The first gap of a non-separable three-dimensional optical lattice, without searching the zone

An atom in the infinite continuum has H = −(∂x² + ∂y² + 1.5∂z²) + V, of period 2π in each coordinate, with

V = −0.8 C₁ − 0.5 C₂ − 0.6 C₃ − 0.2 C₄ + 0.1 C₅ − 0.1 C₆ − 0.2 C₇ − 0.3 C₈
C₁ = cos x
C₂ = cos y
C₃ = cos z
C₄ = cos 2x
C₅ = cos x cos y
C₆ = cos x cos z
C₇ = cos x cos 2y cos z
C₈ = cos x cos y cos 2z

All quantities are dimensionless, and Eₙ(k) is the nth Bloch level. Bound Δ = min E₂(k) − max E₁(k).

Bounds are rounded outwards (lower ones down, upper ones up). Percentages and bounds on Δ come from the printed numbers.

First compare with separable potentials. For factors in [−1, 1], a product falls short of 1 by at most the sum of their shortfalls, and is at most the mean of their squares. Both bounds are exact at the origin:

−1 + cos x + cos y ≤ C₅ ≤ 1/2 + (1/4) cos 2x + (1/4) cos 2y
−1 + cos x + cos z ≤ C₆ ≤ 1/2 + (1/4) cos 2x + (1/4) cos 2z
−2 + cos x + cos 2y + cos z ≤ C₇ ≤ 1/2 + (1/6) cos 2x + (1/6) cos 4y + (1/6) cos 2z
−2 + cos x + cos y + cos 2z ≤ C₈ ≤ 1/2 + (1/6) cos 2x + (1/6) cos 2y + (1/6) cos 4z
V ≥ V₋ = −0.4 − 0.7 cos x − (37/120) cos 2x − 0.4 cos y − 0.05 cos 2y − (1/30) cos 4y − 0.6 cos z − (7/120) cos 2z − 0.05 cos 4z
V ≤ V₊ = 1.15 − 1.4 cos x − 0.175 cos 2x − 0.8 cos y − 0.175 cos 2y − 0.9 cos z − 0.3 cos 2z

Their bands are sums of one-dimensional bands, whose edges are periodic or antiperiodic levels. Leaving out the constants:

axis | V₋: band 1 starts above | V₋: band 2 starts above | V₊: band 1 ends below
x | −0.258 | 0.570 | −0.673
y | −0.079 | 0.432 | −0.249
z | −0.116 | 0.647 | −0.181

So E₁ ≤ 1.15 − 0.673 − 0.249 − 0.181 = 0.047 and, exciting along y, E₂ ≥ −0.4 − 0.258 + 0.432 − 0.116 = −0.342. These bounds overlap, so they don't decide whether there is a gap.

Next put walls at x, y, z = ±π. Every Bloch state is allowed by free (Neumann) walls, and every state within hard (Dirichlet) walls obeys any Bloch condition. So at all k, E₂ is at least the second free level N₂, and E₁ at most the first hard level D₁. The box's states separate by parity. Term by term V ≥ −(0.8×1 + 0.5×1 + 0.6×1 + 0.2×1 + 0.1×1 + 0.1×1 + 0.2×1 + 0.3×1) = −2.8, and subdividing the cell proves V ≥ v = −2.61.

The factor cosⁿ(x/2) vanishes on the walls, and has ⟨−∂x²⟩ = n²/(8n − 4) and ⟨cos hx⟩ = n!²/[(n − h)!(n + h)!]. The product with n = 2, 2 and 2 has kinetic energy 1/3 + 1/3 + 1/2, and ⟨C₁⟩ = 2/3, ⟨C₂⟩ = 2/3, ⟨C₃⟩ = 2/3, ⟨C₄⟩ = 1/6, ⟨C₅⟩ = 4/9, ⟨C₆⟩ = 4/9, ⟨C₇⟩ = 2/27 and ⟨C₈⟩ = 2/27. So D₁ ≤ −0.170.

N₂ is the least of the second all-even free level and the other parities' lowest ones.

In large bases of sines and cosines, Ritz's method and a Schur complement, with V ≥ −2.61 on the omitted functions, give:

walls | first function | its energy | lowest level | second level
free | 1 | 0 | [−0.531, −0.530] | [0.619, 0.620]
free | sin(z/2) | 0.675 | [0.285, 0.286] | –
free | sin(y/2) | 0.5 | [0.01973, 0.01974] | –
free | sin(x/2) | 0.65 | [0.361, 0.362] | –
free | sin(y/2) sin(z/2) | 1.175 | [0.796, 0.797] | –
free | sin(x/2) sin(z/2) | 1.3 | [1.084, 1.085] | –
free | sin(x/2) sin(y/2) | 1.175 | [0.956, 0.957] | –
free | sin(x/2) sin(y/2) sin(z/2) | 1.825 | [1.699, 1.700] | –
hard | cos(x/2) cos(y/2) cos(z/2) | −0.075 | [−0.26015, −0.26014] | –

So N₂ ≥ 0.01973, from the sin(y/2) level, D₁ ≤ −0.26014, and Δ ≥ 0.27987. Conversely, E₂ ≤ 0.01974 at k = (0, 1/2, 0) and E₁ ≥ −0.26015 at (1/2, 1/2, 1/2), so Δ ≤ 0.27989. Reflected in the walls, a box's states are Bloch states, and here the walls lose nothing within the precision. Smaller bases, with at least one function for each level, fall short of that upper bound on Δ as follows.

kinetic energy up to | free functions | N₂ ≥ | D₁ ≤ | Δ ≥ | relative shortfall | time
1 | 10 | −1.57 | −0.07 | −1.50 | 636% | 0.2 s
2.5 | 28 | −0.34 | −0.07 | −0.27 | 196% | 0.5 s
5 | 65 | 0.016 | −0.242 | 0.258 | 7.8% | 0.1 s
10 | 158 | 0.0196 | −0.2590 | 0.2786 | 0.46% | 0.2 s
20 | 400 | 0.01973 | −0.26012 | 0.27985 | 0.014% | 0.1 s

Moving one pair of walls to 0 and 2π gives N₂ ≥ −0.492 and D₁ ≤ 0.616 for x; N₂ ≥ −0.438 and D₁ ≤ 0.207 for y; N₂ ≥ −0.389 and D₁ ≤ 0.442 for z. Each of these fails to separate the bands.